Slowest relaxation of a stirred mixture of 3 species

N particles react by
2A ⇌ B + C, k = 2 forward, 1 back
A + B ⇌ A + C, k = 1 forward, 2 back
A + B ⇌ 2C, k = 3 forward, 6 back
at rates k·nn′/N, or k·n(n − 1)/N for like reactants. Bound the master equation's least nonzero decay rate Δ, over all compositions, as N → ∞.

All bounds are rounded outwards (lower ones down, upper ones up). The percentage width comes from the printed bounds.

Write dp/dt = −Hp/N. Detailed balance holds at A:B:C = 1:2:1, so H is similar to a sum of positive terms hᵢⱼ, one for each pair of particles. Two particles: H = [[4,−1], [−4,1]] on AA,BC; H = [[4,−2,−12], [−1,2,0], [−3,0,12]] on AB,AC,CC; and H = 0 on any other pair. So a pair term has norm at most 15.245.

Upper bounds. The fractions obey a′ = −4a² − 3ab + 2bc + 6c², b′ = 2a² − 4ab + 2ac − bc + 6c², c′ = 2a² + 7ab − 2ac − bc − 12c². Near an equilibrium, linear observables are eigenfunctions up to an error of order 1/√N, so each nonzero eigenvalue x of the linearized dynamics is at least Δ. Among the species present, its matrix is minus the Jacobian. For absent species it is instead minus the rate matrix of one such particle in that background, which counts as lost when a reaction leaves two of them. For example, by composition A:B:C,
0:1:0 has [[4,0,0], [0,0,0], [0,0,1]], x(x − 1)(x − 4) = 0, so Δ ≤ 1.
1:2:1 has [[14,1,−16], [2,5,−12], [−16,−6,28]]/4, x(4x² − 47x + 68) = 0, so Δ ≤ (47 − √1121)/8 ≤ 1.690.

Lower bounds. H² sums products of pair terms that coincide (≥ 0), share one particle (T) or are disjoint (R ≥ 0). If T + tR ≥ κH for n particles and some fixed t, averaging over the n-subsets of N particles gives T + tR(n − 3)/(N − 3) ≥ κH(N − 2)/(n − 2). For large N the left side is at most H², so Δ ≥ κ/(n − 2). For n = 3, κ is the least generalized eigenvalue away from the zero mode. On the class of connected states on which H acts:
AAA,AAB,AAC,ABB,ABC,ACC,BBC,BCC,CCC: H = [[12,0,0,0,−1,0,0,0,0], [0,12,−4,0,0,−12,−2,0,0], [0,−2,8,0,0,0,0,−2,0], [0,0,0,8,−2,0,0,−12,0], [−12,0,0,−2,7,−4,0,0,−36], [0,−6,0,0,−1,16,0,0,0], [0,−4,0,0,0,0,2,0,0], [0,0,−4,−6,0,0,0,14,0], [0,0,0,0,−3,0,0,0,36]], T = [[96,0,0,2,−14,4,0,0,36], [0,104,−56,0,12,−144,−18,8,0], [0,−28,48,12,0,12,4,−34,0], [24,0,48,32,−18,8,0,−72,72], [−168,24,0,−18,112,−68,0,12,−972], [12,−72,12,2,−17,140,12,0,0], [0,−36,16,0,0,48,2,0,0], [0,8,−68,−36,6,0,0,86,0], [36,0,0,6,−81,0,0,0,864]], 4κ⁸ − 201κ⁷ + 3221κ⁶ − 15494κ⁵ − 67306κ⁴ + 774600κ³ − 1545184κ² − 538664κ + 22128 = 0, κ = −5.818
That proves nothing.

Lower bounds on Δ as n grows. Knabe's version uses only the n-particle gap ε and the pair term's norm, and the other columns are κ/(n − 2):
n | largest matrix | gap ε of H ≥ | Knabe (ε − 15.245)/(n − 2) | t = 0 | t = 1 | t = 100 | seconds
3 | 9 | 0.9444 | none | fails (≈ −5.8) | fails (≈ −5.8) | fails (≈ −5.8) | 0.01
4 | 14 | 2.047 | none | fails (≈ −2.9) | fails (≈ −2.1) | fails (≈ −0.28) | 0.01
5 | 20 | 3.156 | none | fails (≈ −1.8) | fails (≈ −0.96) | 0.541 | 0.01
7 | 35 | 5.236 | none | fails (≈ −0.79) | fails (≈ −0.12) | 0.828 | 0.02
10 | 65 | 8.122 | none | fails (≈ −0.21) | 0.302 | 0.962 | 0.03
15 | 135 | 13.15 | none | 0.112 | 0.589 | 0.9913 | 0.1
25 | 350 | 23.32 | 0.351 | 0.194 | 0.785 | 0.9960 | 0.8

So 0.9960 ≤ Δ ≤ 1, a width of 0.40% of the upper bound. A worst state (uncertified) at n = 25, t = 100 has mean composition ≈0:96:4%, against 0:100:0% for the best equilibrium above.